Building Bazley's bound for ¹Σ⁺, ³Σ⁺ and ³Π in LiHe₂H⁶⁺ (line, R = 2 bohr)

Two electrons move in the continuum around fixed nuclei: He(1), Li, He(2) and H lie on a line in that order, with spacing R, where R = 2. In atomic units Ĥ = h₁ + h₂ + 1/r₁₂, with h = −∇²/2 − 2/r_He(1) − 3/r_Li − 2/r_He(2) − 1/r_H. Energies omit the nuclear repulsion, 2/2 + 2·6/2 + 3/4 + 4/4 + 2/6 ≈ 9.083. The point group is C∞v, of whose rotations about the z axis only multiples of 45° are used to sort the states. In each of the sectors ¹Σ⁺ (totally symmetric), ³Σ⁺ and ³Π (transforming like x), the levels are E₀ ≤ E₁ ≤ …, with each multiplet counted once. Which configurations carry the lower bound on E₀?

Bounds are rounded outwards (lower ones down, upper ones up). Gaps and percentages come from the printed numbers.

The states of h below −1.52 are counted by the eigenvalues above 1 of its Birman–Schwinger kernel. Expanding that in 2024 Sturmians, with a bound on the rest, shows that eigenvalue number 25 is at most 0.979, so there are only 24: 10×σ + 5×π + 2×δ. Gaussian orbitals |i⟩ approximate those, and 5×σ + 3×π more, marked °, allow for correlation. Bounds on their residuals prove h ≥ Σ eᵢ|i⟩⟨i| − 1.52(1 − P), where P projects on all 35. These are the main ones used below, with their radius about the centre of charge, their mean inverse distance from each kind of centre (which shows where they sit) and their e:

orbital | √⟨r²⟩ | ⟨1/r_He(1)⟩ | ⟨1/r_Li⟩ | ⟨1/r_He(2)⟩ | ⟨1/r_H⟩ | e
1σ | 0.764 | 0.50 | 3.00 | 0.50 | 0.25 | −6.763
2σ | 1.61 | 0.29 | 0.57 | 1.94 | 0.46 | −4.529
3σ | 2.43 | 1.89 | 0.60 | 0.32 | 0.18 | −4.226
1π | 1.60 | 0.44 | 0.85 | 0.48 | 0.26 | −3.146
4σ | 1.8 | 0.43 | 0.81 | 0.81 | 0.45 | −2.976
5σ | 2.1 | 0.75 | 0.87 | 0.37 | 0.22 | −2.786
2π | 2.3 | 0.42 | 0.51 | 0.58 | 0.32 | −2.488
3π | 2.8 | 0.50 | 0.51 | 0.41 | 0.29 | −2.087
8σ | 3.1 | 0.30 | 0.49 | 0.46 | 0.56 | −1.955
4π | 3.0 | 0.32 | 0.42 | 0.37 | 0.25 | −1.772
7π° | 2.3 | 0.38 | 0.95 | 0.69 | 0.30 | −0.945
8π° | 2.4 | 0.40 | 0.77 | 0.71 | 0.29 | −0.811
13σ° | 2.0 | 0.53 | 2.35 | 0.51 | 0.38 | −0.639
14σ° | 2.8 | 0.33 | 0.91 | 0.74 | 0.60 | −0.534

Without repulsion a configuration has its bare energy, the sum of its e. A state with an electron outside P is only known to lie above −6.763 − 1.52 = −8.283, a ceiling on every bound from these orbitals. Bazley's projection restores part of the repulsion: by Cauchy–Schwarz, 1/r₁₂ is at least the operator that is (Q r₁₂ Q)⁻¹ on a set Q of configurations and 0 elsewhere, so that replacement lowers every level. A bound is set either by an eigenvalue of the matrix inside Q or by something left outside. Q starts from the lowest configuration. Each later step adds the lowest one outside if that holds the bound down, and otherwise the one that gains most at that step. The first few give a certificate: with their bare energies D on a diagonal and a rounded matrix M ≥ Q r₁₂ Q, completing squares in D + M⁻¹ − x leaves as many negative ones as there are eigenvalues below x. That is done with the exact M⁻¹ and shown rounded, without terms under 0.0005, and rounding M and x can leave it a little below the table's row for the same configurations. The conclusions use each table's last row, and not these short certificates.

¹Σ⁺ has 15·16/2 (σ⊗σ) + 8·9/2 (π⊗π) + 2·3/2 (δ⊗δ) = 159 configurations. From above, 256 correlated Gaussians give −11.8068, which leaves 1.7192 to recover from bare (1σ)².

added to Q | its bare energy | bound set by | E₀ ≥ | recovered
(1σ)² | −6.763 − 6.763 = −13.526 | Q's matrix | −12.163 | 79.3%
1σ 5σ | −6.763 − 2.786 = −9.549 | Q's matrix | −12.135 | 80.9%
1σ 13σ° | −6.763 − 0.639 = −7.402 | Q's matrix | −12.116 | 82.0%
1σ 3σ | −6.763 − 4.226 = −10.989 | Q's matrix | −12.100 | 82.9%
1σ 8σ | −6.763 − 1.955 = −8.718 | Q's matrix | −12.086 | 83.8%
1σ 4σ | −6.763 − 2.976 = −9.739 | Q's matrix | −12.071 | 84.6%
1σ 14σ° | −6.763 − 0.534 = −7.297 | Q's matrix | −12.059 | 85.3%
all 159 |  | Q's matrix | −11.962 | 91.0%

For the first three, with x = −12.118:

rows of M | rows of M⁻¹, to four decimals | diagonal of D + M⁻¹ − x
0.734  −0.178  −0.120 | 1.4191  0.1543  0.1182 | 0.0111
−0.178  1.777  −0.183 | 0.1543  0.5859  0.0748 | 3.1549
−0.120  −0.183  1.680 | 0.1182  0.0748  0.6118 | 5.3278

The quadratic form is about 5.328(v₃ + 0.022v₁ + 0.014v₂)² + 3.154(v₂ + 0.048v₁)² + 0.0011v₁². Outside Q nothing is below 1σ 2σ at −11.292, so E₀ ≥ −12.118, against the table's −12.116.

³Σ⁺ has 15·14/2 (σ⊗σ) + 8·7/2 (π⊗π) + 2·1/2 (δ⊗δ) = 134 configurations. From above, 256 correlated Gaussians give −10.7508, which leaves 0.5412 to recover from bare 1σ 2σ.

added to Q | its bare energy | bound set by | E₀ ≥ | recovered
1σ 2σ | −6.763 − 4.529 = −11.292 | 1σ 3σ | −10.989 | 56.0%
1σ 3σ | −6.763 − 4.226 = −10.989 | Q's matrix | −10.803 | 90.4%
1σ 4σ | −6.763 − 2.976 = −9.739 | Q's matrix | −10.792 | 92.4%
2σ 4σ | −4.529 − 2.976 = −7.505 | Q's matrix | −10.789 | 92.9%
1σ 8σ | −6.763 − 1.955 = −8.718 | Q's matrix | −10.786 | 93.5%
2σ 3σ | −4.529 − 4.226 = −8.755 | Q's matrix | −10.784 | 93.9%
2σ 5σ | −4.529 − 2.786 = −7.315 | Q's matrix | −10.783 | 94.1%
all 134 |  | Q's matrix | −10.771 | 96.3%

For the first three, with x = −10.792:

rows of M | rows of M⁻¹, to four decimals | diagonal of D + M⁻¹ − x
2.042  −0.040  −0.363 | 0.5071  0.0149  0.0960 | 0.0071
−0.040  2.007  −0.101 | 0.0149  0.5000  0.0289 | 0.3030
−0.363  −0.101  1.934 | 0.0960  0.0289  0.5366 | 1.5896

The quadratic form is about 1.590(v₃ + 0.060v₁ + 0.018v₂)² + 0.302(v₂ + 0.044v₁)² + 0.0007v₁². Outside Q nothing is below 1σ 5σ at −9.549, so E₀ ≥ −10.792.

³Π has 15·8 (σ⊗π) + 8·2 (π⊗δ) = 136 configurations. From above, 256 correlated Gaussians give −9.2032, which leaves 0.7058 to recover from bare 1σ 1π.

added to Q | its bare energy | bound set by | E₀ ≥ | recovered
1σ 1π | −6.763 − 3.146 = −9.909 | Q's matrix | −9.280 | 89.1%
1σ 3π | −6.763 − 2.087 = −8.850 | Q's matrix | −9.268 | 90.8%
1σ 4π | −6.763 − 1.772 = −8.535 | Q's matrix | −9.262 | 91.7%
1π 5σ | −3.146 − 2.786 = −5.932 | Q's matrix | −9.258 | 92.2%
1σ 8π° | −6.763 − 0.811 = −7.574 | Q's matrix | −9.253 | 92.9%
1σ 7π° | −6.763 − 0.945 = −7.708 | 1σ 2π | −9.251 | 93.2%
1σ 2π | −6.763 − 2.488 = −9.251 | Q's matrix | −9.249 | 93.5%
all 136 |  | Q's matrix | −9.226 | 96.8%

For the first three, with x = −9.263:

rows of M | rows of M⁻¹, to four decimals | diagonal of D + M⁻¹ − x
1.590  −0.385  −0.258 | 0.6617  0.0967  0.0577 | 0.0157
−0.385  2.628  0.009 | 0.0967  0.3947  0.0073 | 0.8077
−0.258  0.009  2.943 | 0.0577  0.0073  0.3448 | 1.0728

The quadratic form is about 1.073(v₃ + 0.054v₁ + 0.007v₂)² + 0.808(v₂ + 0.119v₁)² + 0.0011v₁². Outside Q nothing is below 1σ 2π at −9.251, so E₀ ≥ −9.263, against the table's −9.262.

Taking out of the full Q every configuration with an orbital of one symmetry lowers the bounds by:

orbitals | ¹Σ⁺ | ³Σ⁺ | ³Π
σ | 1.564 (to bare (1σ)²) | 0.521 (to bare 1σ 2σ) | 0.683 (to bare 1σ 1π)
π | 0.034 | 0.002 | 0.683 (to bare 1σ 1π)
δ | under 0.001 | under 0.001 | 0.003

The full bounds took 29 s. In the vector that attains each (uncertified), the slack comes from the projected repulsion and from replacing h by e. Those two parts reach from the unrounded bound up to that vector's own true energy, and so need not add up to the gap to the Gaussians' upper bound. That gap is also given relative to the ionization energy (the ion's ground energy, from a separate trial function, less this level's upper bound: −6.754 + 11.806 = 5.052 for ¹Σ⁺, −6.754 + 10.750 = 3.996 for ³Σ⁺, −6.754 + 9.203 = 2.449 for ³Π).

sector | leading weights | true − projected repulsion | ⟨h₁ + h₂⟩ − bare | gap
¹Σ⁺ | (1σ)² 0.974, 1σ 3σ 0.0071, 1σ 2σ 0.0064 | 1.6285 − 1.4730 = 0.1555 | 0.0222 | 0.1552 (3.1%)
³Σ⁺ | 1σ 2σ 0.992, 1σ 4σ 0.0046, 1σ 3σ 0.0016 | 0.5139 − 0.5101 = 0.0038 | 0.0167 | 0.0202 (0.51%)
³Π | 1σ 1π 0.959, 1σ 3π 0.022, 1σ 2π 0.0094 | 0.6491 − 0.6364 = 0.0127 | 0.0140 | 0.0228 (0.93%)